The first gap of a non-separable two-dimensional optical lattice, without searching the zone

An atom in the infinite continuum has H = −(∂x² + ∂y²) + V, of period 2π in each coordinate, with

V = −1.5 C₁ − C₂ + 0.2 C₃ − 0.6 C₄
C₁ = cos x
C₂ = cos y
C₃ = cos x cos y
C₄ = cos 2x cos y

All quantities are dimensionless, and Eₙ(k) is the nth Bloch level. Bound Δ = min E₂(k) − max E₁(k).

Bounds are rounded outwards (lower ones down, upper ones up). Percentages and bounds on Δ come from the printed numbers.

First compare with separable potentials. For factors in [−1, 1], a product falls short of 1 by at most the sum of their shortfalls, and is at most the mean of their squares. Both bounds are exact at the origin:

−1 + cos x + cos y ≤ C₃ ≤ 1/2 + (1/4) cos 2x + (1/4) cos 2y
−1 + cos 2x + cos y ≤ C₄ ≤ 1/2 + (1/4) cos 4x + (1/4) cos 2y
V ≥ V₋ = −0.5 − 1.3 cos x − 0.15 cos 4x − 0.8 cos y − 0.15 cos 2y
V ≤ V₊ = 0.7 − 1.5 cos x − 0.55 cos 2x − 1.6 cos y + 0.05 cos 2y

Their bands are sums of one-dimensional bands, whose edges are periodic or antiperiodic levels. Leaving out the constants:

axis | V₋: band 1 starts above | V₋: band 2 starts above | V₊: band 1 ends below
x | −0.574 | 0.629 | −0.876
y | −0.286 | 0.582 | −0.754

So E₁ ≤ 0.7 − 0.876 − 0.754 = −0.93 and, exciting along y, E₂ ≥ −0.5 − 0.574 + 0.582 = −0.492. That proves Δ ≥ 0.438.

Next put walls at x, y = ±π. Every Bloch state is allowed by free (Neumann) walls, and every state within hard (Dirichlet) walls obeys any Bloch condition. So at all k, E₂ is at least the second free level N₂, and E₁ at most the first hard level D₁. The box's states separate by parity. Term by term V ≥ −(1.5×1 + 1×1 + 0.2×1 + 0.6×1) = −3.3, and subdividing the cell proves V ≥ v = −2.91.

The factor cosⁿ(x/2) vanishes on the walls, and has ⟨−∂x²⟩ = n²/(8n − 4) and ⟨cos hx⟩ = n!²/[(n − h)!(n + h)!]. The product with n = 3 and 2 has kinetic energy 9/20 + 1/3, and ⟨C₁⟩ = 3/4, ⟨C₂⟩ = 2/3, ⟨C₃⟩ = 1/2 and ⟨C₄⟩ = 1/5. So D₁ ≤ −1.028, which with the bound from V₋ gives Δ ≥ 0.536.

N₂ is the least of the second all-even free level and the other parities' lowest ones. To see how one is bounded, take the lowest that is odd only in y.

function | kinetic energy t | mean square
f₁ = sin(y/2) | 0.25 | 1/2
f₂ = cos x sin(y/2) | 1.25 | 1/4
f₃ = sin(3y/2) | 2.25 | 1/2
f₄ = cos x sin(3y/2) | 3.25 | 1/4
f₅ = cos 2x sin(y/2) | 4.25 | 1/4
f₆ = cos 2x sin(3y/2) | 6.25 | 1/4
f₇ = cos 3x sin(y/2) | 9.25 | 1/4
f₈ = cos 3x sin(3y/2) | 11.25 | 1/4

C₁f₁ = f₂
C₂f₁ = −(1/2) f₁ + (1/2) f₃
C₃f₁ = −(1/2) f₂ + (1/2) f₄
C₄f₁ = −(1/2) f₅ + (1/2) f₆
Vf₁ = 0.5 f₁ − 1.6 f₂ − 0.5 f₃ + 0.1 f₄ + 0.3 f₅ − 0.3 f₆
C₁f₂ = (1/2) f₁ + (1/2) f₅
C₂f₂ = −(1/2) f₂ + (1/2) f₄
C₃f₂ = −(1/4) f₁ + (1/4) f₃ − (1/4) f₅ + (1/4) f₆
C₄f₂ = −(1/4) f₂ + (1/4) f₄ − (1/4) f₇ + (1/4) f₈
Vf₂ = −0.8 f₁ + 0.65 f₂ + 0.05 f₃ − 0.65 f₄ − 0.8 f₅ + 0.05 f₆ + 0.15 f₇ − 0.15 f₈

Orthogonal to f₁ and f₂, H ≥ t + v ≥ 2.25 − 2.91 = −0.66. So E = −0.87 is a lower bound if the Schur complement of H − E on f₁ and f₂ is nonnegative. Each other function lowers that by at most the product of its couplings over t + v − E, which leaves 1/2 × [[a, b], [b, c]], with
a = 1.62 − 0.25/0.21 − 0.005/1.21 − 0.045/2.21 − 0.045/4.21 ≥ 0.394
c = 1.385 − 0.0025/0.21 − 0.21125/1.21 − 0.32/2.21 − 0.00125/4.21 − 0.01125/7.21 − 0.01125/9.21 ≥ 1.05
|b| = |−0.8 + 0.025/0.21 + 0.0325/1.21 + 0.12/2.21 + 0.0075/4.21| ≤ 0.599
As a > 0 and ac ≥ b², this level is at least −0.87. That is no better than the −0.492 from V₋.

In large bases of sines and cosines, Ritz's method and a Schur complement, with V ≥ −2.91 on the omitted functions, give:

walls | first function | its energy | lowest level | second level
free | 1 | 0 | [−1.112, −1.111] | [0.570, 0.571]
free | sin(y/2) | 0.75 | [−0.11820, −0.11819] | –
free | sin(x/2) | 1 | [0.345, 0.346] | –
free | sin(x/2) sin(y/2) | 1.8 | [1.169, 1.170] | –
hard | cos(x/2) cos(y/2) | −0.7 | [−1.07094, −1.07093] | –

So N₂ ≥ −0.11820, from the sin(y/2) level, D₁ ≤ −1.07093, and Δ ≥ 0.95273. Conversely, E₂ ≤ −0.11819 at k = (0, 1/2) and E₁ ≥ −1.07094 at (1/2, 1/2), so Δ ≤ 0.95275. Reflected in the walls, a box's states are Bloch states, and here the walls lose nothing within the precision. Smaller bases, with at least one function for each level, fall short of that upper bound on Δ as follows.

kinetic energy up to | free functions | N₂ ≥ | D₁ ≤ | Δ ≥ | relative shortfall | time
1 | 6 | −2.14 | −0.69 | −1.45 | 252% | 18 ms
2.5 | 13 | −0.57 | −1.02 | 0.45 | 53% | 60 ms
5 | 22 | −0.132 | −1.045 | 0.913 | 4.2% | 25 ms
10 | 39 | −0.1188 | −1.0699 | 0.9511 | 0.17% | 38 ms
20 | 71 | −0.11820 | −1.07091 | 0.95271 | 0.0042% | 36 ms

Moving one pair of walls to 0 and 2π gives N₂ ≥ −1.101 and D₁ ≤ 0.39 for x; N₂ ≥ −1.082 and D₁ ≤ −0.105 for y. Each of these fails to separate the bands.